Free energy of the four-state Potts ferromagnet on the square–octagon lattice

The infinite square–octagon lattice has sites A, B, C and D in each cell (x,y). The bonds are A–B, A–C, A–D(0,−1), B–C(−1,0), B–D, C–D and their translates, where a bare letter means cell 0. Each site has one of the colours a, b, c, d, and δᵢⱼ is 1 for equal colours and 0 otherwise. The Boltzmann weight has a factor 5^δᵢⱼ for each bond. Z sums these weights on a box of N sites with free boundaries. Bound p = lim (ln Z)/N, which is −βf per site.

Bounds are rounded outwards (lower ones down, upper ones up). Gaps and percentages come from the printed numbers.

Give the states a, b, c, d independent probabilities (1/101, 1/101, 98/101, 1/101) on every site. By Gibbs–Bogoliubov, p is at least any state's entropy plus its mean log weight, here 0.1663 + 1.4127 ln 5, so p ≥ 2.4399.

Order the sites by y, then x, then letter, and write the weight as a product of one factor W per site, which depends on that site and on a few earlier ones, its shield. Summing over the last site turns its W into a number R(shield), and so on backwards, so each site multiplies Z by between min R and max R. Moving a positive factor from some sites in one W to their translates in another leaves p unchanged, and can make R more even. Each site is numbered 0, and its shield 1, 2, … is the first k of its list, but always includes those before the semicolon, with which it interacts.
A: D(0,−1); C(−1,0), D(1,−1), D(−1,0), D(2,−1), D(3,−1), D(−2,0)
B: A, C(−1,0); D(1,−1), D(−1,0), D(2,−1), D(−2,0), D(3,−1)
C: A; B, D(1,−1), D(2,−1), D(−1,0), D(3,−1), D(−2,0)
D: C, B; D(−1,0), D(−2,0), D(1,−1), D(2,−1), D(−3,0)
Shield states are listed up to permuting the colours.

With nothing moved, only the sites that interact with site 0 matter.
A: W = 5^δ₀₁, and R = 5 + 3 = 8 always.
B: W = 5^(δ₀₁ + δ₀₂), so R(aa) = 25 + 3 = 28, R(ab) = 2×5 + 2 = 12.
C: W = 5^δ₀₁, and R = 5 + 3 = 8 always.
D: W = 5^(δ₀₁ + δ₀₂), so R(aa) = 25 + 3 = 28, R(ab) = 2×5 + 2 = 12.
Hence 8 × 12 × 8 × 12 ≤ e^(4p) ≤ 8 × 28 × 8 × 28, and 2.282 ≤ p ≤ 2.706.

At k = 2, move factors from 1,2 of B to 0,2 of A; 1,2 of C to 1,0 of B and 1,2 of D to 0,2 of C.
A: W = 5^δ₀₁ · (11/4)^δ₀₂, so R(aa) = 55/4 + 3 = 67/4, R(ab) = 5 + 11/4 + 2 = 39/4.
B: W = 5^(δ₀₁ + δ₀₂) · (4/11)^δ₁₂ · (8/5)^δ₀₁, so R(aa) = 160/11 + 3×4/11 = 172/11, R(ab) = 8 + 5 + 2 = 15.
C: W = 5^δ₀₁ · (5/8)^δ₁₂ · (7/3)^δ₀₂, so R(aa) = 175/24 + 3×5/8 = 55/6, R(ab) = 5 + 7/3 + 2 = 28/3.
D: W = 5^(δ₀₁ + δ₀₂) · (3/7)^δ₁₂, and R = 75/7 + 3×3/7 = 12 always.
Hence 39/4 × 15 × 55/6 × 12 ≤ e^(4p) ≤ 67/4 × 172/11 × 28/3 × 12, and 2.421 ≤ p ≤ 2.572.

At k = 3, move factors from 1,2 of A to 3,0 of C; 1,3 of A to 3,0 of D; 1,2 of B to 0,2 of A; 1,3 of C to 0,3 of A; 1,2 of C to 1,0 of B; 2,3 of C to 0,3 of B and 1,2 of D to 0,2 of C.
A: W = 5^δ₀₁ · (7/12)^δ₁₂ · (8/9)^δ₁₃ · (14/5)^δ₀₂ · (17/13)^δ₀₃, so R(aaa) = 3332/351 + 3×14/27 = 3878/351, R(aab) = 49/6 + 119/156 + 2×7/12 = 525/52, R(aba) = 680/117 + 112/45 + 2×8/9 = 5896/585, R(abb) = 5 + 238/65 + 2 = 693/65, R(abc) = 5 + 14/5 + 17/13 + 1 = 657/65.
B: W = 5^(δ₀₁ + δ₀₂) · (5/14)^δ₁₂ · (11/7)^δ₀₁ · (10/9)^δ₀₃, so R(aaa) = 15.590 + 3×0.357 ≈ 16.66, R(aab) = 14.031 + 0.397 + 2×0.357 ≈ 15.14, R(aba) = 8.73 + 5.00 + 2 = 15.73, R(abb) = 7.857 + 5.556 + 2 ≈ 15.41, R(abc) = 7.86 + 5.00 + 1.11 + 1 = 14.97.
C: W = 5^δ₀₁ · (12/7)^δ₀₃ · (13/17)^δ₁₃ · (7/11)^δ₁₂ · (9/10)^δ₂₃ · (7/3)^δ₀₂, so R(aaa) = 8.759 + 3×0.438 ≈ 10.07, R(aab) = 7.4242 + 1.0909 + 2×0.6364 ≈ 9.788, R(aba) = 6.5546 + 1.7843 + 2×0.7647 ≈ 9.868, R(abb) = 4.500 + 3.600 + 2×0.900 = 9.900, R(abc) = 5.000 + 2.333 + 1.714 + 1 ≈ 10.05.
D: W = 5^(δ₀₁ + δ₀₂) · (9/8)^δ₀₃ · (3/7)^δ₁₂, so R(aaa) = 675/56 + 3×3/7 = 747/56, R(aab) = 75/7 + 27/56 + 2×3/7 = 675/56, R(aba) = R(abb) = 45/8 + 5 + 2 = 101/8, R(abc) = 2×5 + 9/8 + 1 = 97/8.
Hence, rounding outwards, 5896/585 × 14.96 × 9.787 × 675/56 ≤ e^(4p) ≤ 3878/351 × 16.67 × 10.08 × 747/56, and 2.446 ≤ p ≤ 2.530.

Next, arbitrary moved factors are optimized for each side separately, the lower one by a local search. The upper bound is then the Markov entropy decomposition, which replaces the entropy per site by that of a site given its shield. Gaps are relative to Δ = p − 1.9898, the gain over uniformly random states, which is 0.491 at the midpoint of the best bounds.
k | shield states | p ≥ | p ≤ | gap/Δ | time
1 | 6 | 2.452 | 2.706 | 52% | 0.2 s
2 | 8 | 2.462 | 2.566 | 21% | 0.2 s
3 | 20 | 2.465 | 2.515 | 10% | 0.3 s
4 | 60 | 2.467 | 2.510 | 8.8% | 0.5 s
5 | 204 | 2.469 | 2.493 | 4.9% | 1 s
6 | 748 | 2.472 | 2.489 | 3.5% | 7 s
7 | 2,860 | 2.475 | 2.486 | 2.2% | 16 s

The Bethe approximation, 2.4583, lies 3.4% of Δ below the best lower bound. At k = 5, the upper bound is 2.706 with nothing moved, no better with one-site factors, 2.499 with pairs, 2.494 with triples and 2.493 with four-site factors, as with all factors.

The local distribution that attains the k = 7 upper bound has, uncertified, ⟨δᵢⱼ⟩ = 0.771, against 0.942 in the product state. With the weight 5^(δᵢⱼ) changed to w^(δᵢⱼ), w = 4 gives p ≤ 2.253 and w = 25/4 gives p ≤ 2.773. As p is convex in ln w, with slope (3/2)⟨δᵢⱼ⟩, chords to p ≥ 2.475 prove 0.66 ≤ ⟨δᵢⱼ⟩ ≤ 0.90, averaged over bonds. For the entropy s = p − (3/2)⟨δᵢⱼ⟩ ln(5) that means 0.30 ≤ s ≤ 0.90, out of ln 4 = 1.386.